Closed walks for free fermions on an infinite decorated chain of four sites per cell

Each site has one fermion mode, and the number of particles is free. H is the sum of h over all shifts of the site numbers by multiples of 4. Enclose the ground-state energy per cell, e₀, for
  (a) h = (−c₁†c₂ − c₁†c₆ + c₂†c₃ − c₂†c₄ − c₂†c₆ + c₂†c₇ + c₃†c₄ − c₄†c₅ + h.c.) + c₁†c₁ + c₂†c₂ + c₃†c₃ + c₄†c₄
  (b) h = (−c₁†c₂ − c₁†c₆ + c₂†c₃ − c₂†c₄ + c₂†c₆ − c₂†c₇ − c₃†c₄ − c₄†c₅ + h.c.)
  (c) h = (c₁†c₂ + c₁†c₆ − 2c₂†c₃ − c₂†c₄ + c₂†c₆ + c₂†c₇ − 2c₃†c₄ + c₄†c₅ + h.c.) + c₁†c₁ + c₂†c₂

Bounds, including intermediate ones, are rounded outwards (lower ones down, upper ones up). Percentages come from the rounded numbers as printed.

(a) Let T be the one-particle matrix, with traces per cell. Filling its negative levels gives e₀ = (tr T − S)/2, with S = tr |T|. S is bounded through the traces of powers of T, which are sums over closed walks. Here tr T = 4. Applied to each site's unit vector, T, T² and T³ give the nonzero amplitudes (with × marking repeats)
  site 1: {−1 ×3, 1}, {−2 ×2, −1 ×5, 1 ×5, 2, 4}, {−11, −10, −9, −3 ×2, −2 ×3, −1 ×4, 1 ×2, 2, 8}
  site 2: {−1 ×5, 1 ×3}, {−1 ×5, 1 ×5, 2 ×3, 8}, {−12 ×2, −11 ×2, −10, −3, −2 ×3, −1 ×4, 1 ×2, 2 ×4, 3, 7, 11, 12}
  site 3: {1 ×4}, {−2, −1 ×6, 1 ×4, 4}, {−3, −1 ×4, 1 ×4, 2 ×3, 3, 6 ×2, 7, 11}
  site 4: {−1 ×2, 1 ×2}, {−2, −1 ×2, 1 ×4, 2 ×2, 4}, {−11, −9, −3 ×2, −2 ×2, −1 ×4, 1 ×2, 2 ×2, 3 ×2, 6, 8}
Their squared norms add up to tr T² = 4 + 8 + 4 + 4 = 20, tr T⁴ = 38 + 86 + 30 + 34 = 188 and tr T⁶ = 406 + 996 + 280 + 360 = 2042. By Hölder's inequality, √((tr T²)³/tr T⁴) ≤ S ≤ √(n tr T²) for n sites. That is √(20³/188) ≤ S ≤ √(4·20), or 6.5232 ≤ S ≤ 8.9443.

By the rows' sums of absolute values, every level has a size x between 0 and 8. Sum over the levels a polynomial that is nonnegative there, and whose only odd power is x:
  (x − 2)²(8 − x)(x + 12) = −x⁴ + 108x² − 400x + 384, so S ≤ (−188 + 108·20 + 384·4)/400 = 8.77
  (x² − 5x + 5)²(x² + 10x + 30) = x⁶ − 35x⁴ + 575x² − 1250x + 750, so S ≤ (2042 − 35·188 + 575·20 + 750·4)/1250 = 7.9696
  x(x − 3)²(8 − x)(7x² + 98x + 363) = −7x⁶ + 610x⁴ − 13635x² + 26136x, so S ≥ (7·2042 − 610·188 + 13635·20)/26136 = 3191/484 ≥ 6.5929
Finally, e₀ = (4 − S)/2.

Hence −1.9848 ≤ e₀ ≤ −1.2964, a gap of 21% of the upper bound's depth below the spectrum's mean (at 2). A grid of wavevectors gives −1.779 (uncertified).

(b) Here tr T = 0. Applied to each site's unit vector, T, T² and T³ give the nonzero amplitudes
  site 1: {−1 ×3}, {−1 ×4, 1 ×6, 3}, {−8, −7, −4, −2, −1 ×5, 1 ×5, 2}
  site 2: {−1 ×4, 1 ×3}, {−1 ×5, 1 ×5, 7}, {−8, −7 ×3, −1 ×8, 1 ×4, 2, 8, 11 ×2}
  site 3: {−1 ×2, 1}, {−1 ×5, 1 ×5, 3}, {−7, −4, −2, −1 ×6, 1 ×6, 8}
  site 4: {−1 ×3}, {−1 ×2, 1 ×4, 3}, {−7, −4 ×2, −1 ×7, 1 ×5, 2}
So tr T² = 3 + 7 + 3 + 3 = 16, tr T⁴ = 19 + 59 + 19 + 15 = 112 and tr T⁶ = 147 + 533 + 145 + 97 = 922. By Hölder's inequality, √(16³/112) ≤ S ≤ √(4·16), or 6.0474 ≤ S ≤ 8.

Now x ≤ 7:
  (x − 2)²(7 − x)(x + 11) = −x⁴ + 89x² − 324x + 308, so S ≤ (−112 + 89·16 + 308·4)/324 = 212/27 ≤ 7.8519
  (x² − 4x + 3)²(x² + 8x + 19) = x⁶ − 23x⁴ + 235x² − 384x + 171, so S ≤ (922 − 23·112 + 235·16 + 171·4)/384 = 465/64 ≤ 7.2657
Finally, e₀ = −S/2.

Hence −3.6329 ≤ e₀ ≤ −3.0237, a gap of 20% of the upper bound's depth below the spectrum's mean (at 0). A grid of wavevectors gives −3.496.

(c) Here tr T = 2. Applied to each site's unit vector, T, T² and T³ give the nonzero amplitudes
  site 1: {1 ×4}, {−2 ×2, −1 ×3, 1 ×5, 3 ×2, 4}, {−4, −3, −2 ×2, −1 ×2, 1 ×4, 2, 3, 4 ×2, 5, 8, 11, 15, 16}
  site 2: {−2, −1, 1 ×6}, {−3, −2, −1, 1 ×8, 3 ×3, 11}, {−27, −13, −4, −3, −2, −1 ×2, 1 ×6, 2, 3, 5, 6, 13, 15 ×2, 16, 22 ×2}
  site 3: {−2 ×2, 1}, {−2 ×5, −1 ×3, 1 ×3, 2, 9}, {−27, −21, −7, −4 ×2, −2 ×4, −1 ×3, 1 ×4, 3, 5 ×2, 6, 15}
  site 4: {−2, −1, 1}, {−3, −1 ×3, 1 ×2, 2, 3, 6}, {−21, −13, −6, −3 ×2, −2, −1 ×3, 1 ×4, 2 ×4, 3, 6 ×2, 8}
So tr T² = 4 + 11 + 9 + 6 = 30, tr T⁴ = 50 + 170 + 111 + 63 = 394 and tr T⁶ = 775 + 2852 + 1594 + 836 = 6057. By Hölder's inequality, √(30³/394) ≤ S ≤ √(4·30), or 8.2781 ≤ S ≤ 10.9545.

Now x ≤ 9:
  (2x − 5)²(9 − x)(x + 14) = −4x⁴ + 579x² − 2645x + 3150, so S ≤ (−4·394 + 579·30 + 3150·4)/2645 ≤ 10.7350
  (x² − 6x + 8)²(x² + 12x + 44) = x⁶ − 48x⁴ + 1200x² − 3456x + 2816, so S ≤ (6057 − 48·394 + 1200·30 + 2816·4)/3456 ≤ 9.9564
Finally, e₀ = (2 − S)/2.

Hence −3.9782 ≤ e₀ ≤ −3.1390, a gap of 20% of the upper bound's depth below the spectrum's mean (at 1). A grid of wavevectors gives −3.664.